Pairing of 14 active electrons in levels of a periodic 4×6 tight-binding lattice: quasi-spin bounds

The model keeps four levels at ε = 0, 1, 2, 3 (in model units), with room for Ω = 1, 2, 2, 6 time-reversed pairs. All 14 electrons are paired (seniority 0). With p_j pairs in level j, and S₊ = Σ S_j₊ creating a pair in any state,
H = 2 p₂ + 4 p₃ + 6 p₄ − G S₊S₋, G = 0.15.
Bound the lowest energy E in this sector.

Bounds are rounded outwards (lower ones down, upper ones up), and the terms that go into them to the safe side. Gaps come from the printed numbers, unless stated otherwise.

The levels are quasi-spins 1/2, 1, 1, 3, with S_j₊S_j₋ = p_j(Ω_j − p_j + 1). The Fermi sea p = (1, 2, 2, 2) gives E ≤ 24 − 0.15·(1·1 + 2·1 + 2·1 + 2·5) = 21.75. The total quasi-spin is ≤ 11/2, so its Casimir gives S₊S₋ ≤ 7·5 = 35 and E ≥ 24 − 0.15·35 = 18.75. The state φ that attains 35 fills each level to 7/11, and has energy (7/11)·48 − 5.25 ≤ 25.296.

Schur complement. The state φ draws 7 of 11 places without replacement, so its energy variance is (7·4/10)·[256/11 − (48/11)²] ≤ 11.848. Orthogonal to φ the quasi-spin is ≤ 9/2, so S₊S₋ ≤ 6·4 and H ≥ 24 − 0.15·24 = 20.4. With φ's energy rounded down, the lower root of (25.2954 − E)(20.4 − E) = 11.848 gives E ≥ 18.624.

Two-level pieces. Write H as a sum of three pieces, each with one step of the spectrum and a share of G, so that E is at least the sum of their minima. With q pairs above level k, a piece is tridiagonal in q, for two quasi-spins that Perron–Frobenius makes maximal.
k | piece | quasi-spins | q | lowest ≥
1 | 2 q − 0.0015 S₊S₋ | 1/2, 5 | 6 to 7 | 11.9534
2 | 2 q − 0.03 S₊S₋ | 3/2, 4 | 4 to 7 | 7.2827
3 | 2 q − 0.1185 S₊S₋ | 5/2, 3 | 2 to 6 | 1.6862
Piece 1 has diagonal (11.9535, 13.958) and off-diagonal −0.0015·(√28). Shifted by −11.9534, its pivots are 0.000100, 1.4 > 0.
Piece 2 has diagonal (7.31, 9.28, 11.37, 13.58) and off-diagonal −0.03·(√60, √72, √42). Shifted by −7.2827, its pivots are 0.0273, 0.0193, 0.726, 6.2 > 0.
Piece 3 has diagonal (2.2225, 3.63, 5.5115, 7.867, 10.6965) and off-diagonal −0.1185·(√60, √96, √90, √48). Shifted by −1.6862, its pivots are 0.536, 0.373, 0.209, 0.138, 4.1 > 0.
Summing all three, E ≥ 20.922.

Barta. No off-diagonal element of H is positive, so E is at least the least local energy Hψ/ψ of any ψ > 0. With the amplitude Π x_j^p_j on each placement of the 7 pairs, Hψ/ψ = Σ 2ε_j p_j − G[7 + (Σ p_j/x_j)(Σ (Ω_j − p_j) x_j)]. For x = 1, 0.685, 0.527, 0.161, the five lowest of the 17 fillings p and the highest are
(1, 2, 2, 2): 24 − 0.15·(7 + 20.1372·0.644) ≥ 21.004
(1, 2, 0, 4): 28 − 0.15·(7 + 28.7645·1.376) ≥ 21.013
(1, 0, 0, 6): 36 − 0.15·(7 + 38.2671·2.424) ≥ 21.036
(0, 1, 0, 6): 38 − 0.15·(7 + 38.727·2.739) ≥ 21.039
(1, 2, 1, 3): 26 − 0.15·(7 + 24.4508·1.01) ≥ 21.245
(0, 1, 2, 4): 34 − 0.15·(7 + 30.0997·2.007) ≥ 23.888
So E ≥ 21.004.

Cauchy–Schwarz. Here the hole ordering S₊S₋ = S₋S₊ + 3 does better. With weights w = 0.025, 0.075, 0.15, 0.75 of sum 1, S₋S₊ ≤ Σ S_j₋S_j₊/w_j, so H ≥ Σ f_j(p_j) − 0.45 with convex f_j:
f₁ = −(0.15/0.025)(p + 1)(1 − p), increments 6.000
f₂ = 2 p − (0.15/0.075)(p + 1)(2 − p), increments 2.000, 6.000
f₃ = 4 p − (0.15/0.15)(p + 1)(2 − p), increments 4.000, 6.000
f₄ = 6 p − (0.15/0.75)(p + 1)(6 − p), increments 5.200, 5.600, 6.000, 6.400, 6.800, 7.200
The 7 smallest increments end at 6.000 (next: 6.000) and give p = (1, 2, 2, 2), so E ≥ 0 + 4 + 8 + 9.6 − 0.45 ≥ 21.150.

The projected BCS state (S₁₊ + 0.68 S₂₊ + 0.37 S₃₊ + 0.098 S₄₊)⁷|0⟩/7! has a squared norm of about 7.03×10⁻⁶, the t⁷ coefficient of (1 + t) (1 + 0.4624 t)² (1 + 0.1369 t)² (1 + 0.009604 t)⁶. It has ⟨p⟩ ≈ 0.988, 1.95, 1.84, 2.22 and, from unrounded values, Σ 2ε_j⟨p_j⟩ ≤ 24.58879 and ⟨S₊S₋⟩ ≥ 22.55812, so E ≤ 24.58879 − 0.15·22.55812 ≤ 21.2051. Barta's least and greatest local energies Hψ/ψ for a converged ψ > 0 (17 components, 10 ms) give 21.2034 ≤ E ≤ 21.2035, with ⟨p⟩ ≈ 0.988, 1.95, 1.83, 2.23. That upper bound is a gain of 0.5465 on the sea, of which this projected state misses 0.29%.

The column G = 0.15 gives the gap from each lower bound above to 21.2035, as a share of that gain. The other two use their own gains, and retuned, unrounded bounds.
method | G = 0.0375 | G = 0.15 | G = 0.6 | time
Casimir | 2409% | 449% | 70% | <1 ms
Schur | 6192% | 472% | 26% | <1 ms
two-level pieces | 55% | 52% | 6.8% | 90 ms
Barta | 70% | 37% | 4.6% | 20 ms
Cauchy–Schwarz | 0.36% | 9.8% | 44% | 70 ms